Weighted clusters for the mixed-field Ising antiferromagnet on a three-coordinated cubic net, J = (1, 1), g = 2.5, h = 0.8

Spins 1/2 with Pauli matrices X, Y, Z sit on an infinite three-coordinated cubic net. Its 3D cell has twelve sites (A1 to A12), and A12(0,−1,0) is A12 shifted by (0,−1,0) cells. Each cell's 18 bonds form two symmetry classes:
class 1, J₁ = 1: A1–A2, A3–A5, A4–A10, A6–A7, A8–A9, A11–A12(0,−1,0) (making dimers)
class 2, J₂ = 1: A1–A7(0,0,1), A1–A11, A2–A3, A2–A4, A3–A4(1,1,1), A5–A6, A5–A8(0,1,0), A6–A8, A7–A11(1,0,−1), A9–A10(2,0,1), A9–A12(2,0,0), A10–A12 (making chains)
H = Σ J ZᵢZⱼ − h Σ Xᵢ − g Σ Zᵢ counts each bond once, with g = 2.5 and h = 0.8. Bound the ground-state energy per site, e.

Bounds are rounded outwards (lower ones down, upper ones up). Unless stated otherwise, gaps and percentages come from the printed numbers.

Let z₁, z₂ be the means of ⟨ZZ⟩ over each class, x that of ⟨X⟩ over the sites and m that of ⟨Z⟩ over the sites. Then e = 0.5 z₁ + z₂ − 0.8 x − 2.5 m. A site's X term anticommutes with its half of its bonds plus its Z term, of norm 4. Their squares add, so e ≥ −√(0.8² + 4²) ≥ −4.0793.

Any state bounds e from above. These repeat a unit along the given cell vectors, perhaps with commuting or disjoint gates on top, so that interval arithmetic can evaluate them on the infinite lattice.
optimized unit | repeated by | e ≤
24 unentangled spins | (1,1,2) (1,0,0) (0,1,0) | −1.6878
24 spins with 36 commuting gates exp(−iθSᶻSᶻ), one a bond, in local axes | (1,1,2) (1,0,0) (0,1,0) | −1.7246
one 13-site and one 11-site cluster | (1,1,2) (1,0,0) (0,1,0) | −1.7118
one 16-site and one 8-site cluster joined by six 4-site gates | (1,1,0) (1,0,1) (0,1,1) | −1.7364

For Anderson's cluster bound, spread one cell's total couplings, 6 for z₁, 12 for z₂, −9.6 for x and −30 for m, over the matching terms in a cluster, to make an operator W. Averaged over its symmetry copies, ⟨W⟩ = 12e in the ground state, so e ≥ λ/12 for its lowest eigenvalue λ. The weights can be tuned, and other terms added with weights that cancel over equivalent places, since neither changes that average. These are five of 35 clusters tried with tuned weights, each the best trade-off of bound and simplicity in its size range, except III, picked as a weaker contrast:
I, a class-1 bond with its four neighbours: A1, A2, A3, A4, A11, A7(0,0,1)
II, A1 with its three neighbours and four further sites: A1, A2, A11, A7(0,0,1), A6(0,0,1), A12(0,−1,0), A11(1,0,0), A7(−1,0,1)
III, a class-2 bond with two of its four neighbours and four further sites: A1, A7(0,0,1), A2, A6(0,0,1), A3, A5(0,0,1), A4, A8(0,0,1)
IV, a class-1 bond with its four neighbours and four further sites: A1, A2, A3, A4, A11, A7(0,0,1), A11(1,0,0), A7(−1,0,1), A3(−1,−1,−1), A4(1,1,1)
V, A1 with its three neighbours and eight further sites: A1, A2, A11, A7(0,0,1), A6(0,0,1), A12(0,−1,0), A3, A4, A11(1,0,0), A7(−1,0,1), A5, A10

The table has certified lower bounds on e, with the number of free weights in brackets. The gap is from a row's best bound to the best trial state's energy, relative to that energy's magnitude, 1.7364.
cluster | sites | bonds by class | equal weights | tuned weights | added pair terms | added three-site terms | gap | seconds
I | 6 | 1+4 | −2.3493 | −1.7958 (2) | −1.7956 (3) | none free | 3.4% | 0.1
II | 8 | 3+4 | −2.5227 | −1.7881 (10) | −1.7838 (42) | −1.7829 (182) | 2.7% | 27
III | 8 | 2+5 | −2.4488 | −1.7984 (8) | −1.7942 (30) | −1.7938 (94) | 3.3% | 5
IV | 10 | 1+8 | −2.2789 | −1.7863 (5) | −1.7812 (16) | −1.7804 (44) | 2.5% | 8
V | 12 | 5+6 | −2.4639 | −1.7816 (16) | not run | not run | 2.6% | 11
On IV, tuned weights close 91% of the gap from −2.2789, added pair terms 0.94% and added three-site terms 0.15%.

Number the sites of II from 1 to 8. Each row's terms share its weight evenly.
for | terms | equal weight | mean in a ground state of that W | tuned weight
z₁ | 1–2 | 2 | 0.815 | 2.65
z₁ | 3–6, 4–5 | 4 | −0.937 | 3.35
z₂ | 1–3, 1–4 | 6 | −0.946 | 8.94
z₂ | 3–8, 4–7 | 6 | −0.943 | 3.06
x | 1 | −1.2 | 0.158 | −3.55
x | 2 | −1.2 | 0.561 | −0.44
x | 3, 4 | −2.4 | 0.287 | −4.45
x | 5, 6 | −2.4 | 0.209 | −0.61
x | 7, 8 | −2.4 | 0.182 | −0.55
m | 1 | −3.75 | 0.987 | −9.8
m | 2 | −3.75 | 0.828 | −2.14
m | 3, 4 | −7.5 | −0.957 | −12.91
m | 5, 6 | −7.5 | 0.978 | −2.7
m | 7, 8 | −7.5 | 0.983 | −2.45
Equal weights let m be −0.957 on site 3 but 0.987 on the equivalent site 1. Tuning gives these two terms the weights −6.5 and −9.8, and both means become 0.320 in a mixture of the tuned W's lowest states. With these rounded weights, interval Cholesky factorization proves W ≥ −21.4573, so e ≥ −1.7882. The table's −1.7881 comes from a separate certificate, with the weights tuned to seven decimals.

That optimum still tells apart operators that the lattice makes equivalent. Added terms equalize the sets (a), (b) and (c) in turn, each the best of up to four tried, using six of the 32 further free weights.
set | added terms | mean just before its turn | weight
(a) | Z₁Z₅, Z₁Z₆ | 0.482 | −0.4
(a) | Z₂Z₃, Z₂Z₄ | 0.517 | 0.03
(a) | Z₅Z₇, Z₆Z₈ | 0.593 | 0.37
(b) | X₁Z₃, X₁Z₄ | 0.436 | 0.1
(b) | Z₁X₃, Z₁X₄ | 0.447 | 0.97
(b) | X₃Z₈, X₄Z₇ | 0.433 | −1
(b) | Z₄X₇, Z₃X₈ | 0.459 | −0.07
(c) | Z₂Z₇, Z₂Z₈ | −0.308 | −0.44
(c) | Z₄Z₆, Z₃Z₅ | −0.288 | 0.44
The 14 earlier weights are now 2.49, 3.51, 10.4, 1.6, −3.79, −0.2, −4.63, −0.82, −0.16, −11.43, −1.65, −13.41, −3.2, −0.31. With this rounding, W ≥ −21.4241, so e ≥ −1.7854, a gain of 0.0028. With unrounded weights, the three steps bring 64%, 21% and 15% of the gain. The table's −1.7838 comes from a separate certificate, with all 42 free weights tuned to seven decimals.

The best lower bound is the table's entry for IV with added three-site terms, whose certificate isn't printed. So −1.7804 ≤ e ≤ −1.7364, which is 0.0486 to 0.0926 below the unentangled state's −1.6878. Diagonalizing 12 sites with periods (1,0,0) (0,1,0) (0,0,1) gives an uncertified −1.7250, which the upper bound rules out for the infinite lattice.
uncertified mean | optimum of cluster IV | best trial state | difference × coefficient in e
z₁ | −0.3321 | −0.0029 | 0.1646
z₂ | −0.3286 | 0.0018 | 0.3304
x | 0.6265 | 0.7268 | −0.0802
m | 0.3138 | 0.4622 | −0.3710
The last column adds up to 0.0438, which differs from cluster IV's gap of 0.0440 owing to rounding.

Retuning cluster IV, without added terms, at other values of h gives these bounds, beside its uncertified means:
h | e ≥ | z₁ | z₂ | x | m
0.2 | −1.5213 | −0.93 | −0.93 | 0.21 | 0.04
0.4 | −1.5800 | −0.76 | −0.76 | 0.37 | 0.12
0.6 | −1.6696 | −0.54 | −0.53 | 0.52 | 0.22
1 | −1.9224 | −0.18 | −0.17 | 0.71 | 0.38
1.2 | −2.0703 | −0.11 | −0.09 | 0.76 | 0.40
1.6 | −2.3869 | −0.04 | −0.03 | 0.82 | 0.41
Used as a trial state at another h, the original ground state has energy e + (−x)(h − 0.8), which can't be below that row's bound. Since e ≤ −1.7364, h = 1.6 gives x ≤ (−2.3869 + 1.7364)/(−0.8) ≤ 0.814 and h = 0.4 gives x ≥ (−1.5800 + 1.7364)/0.4 ≥ 0.391.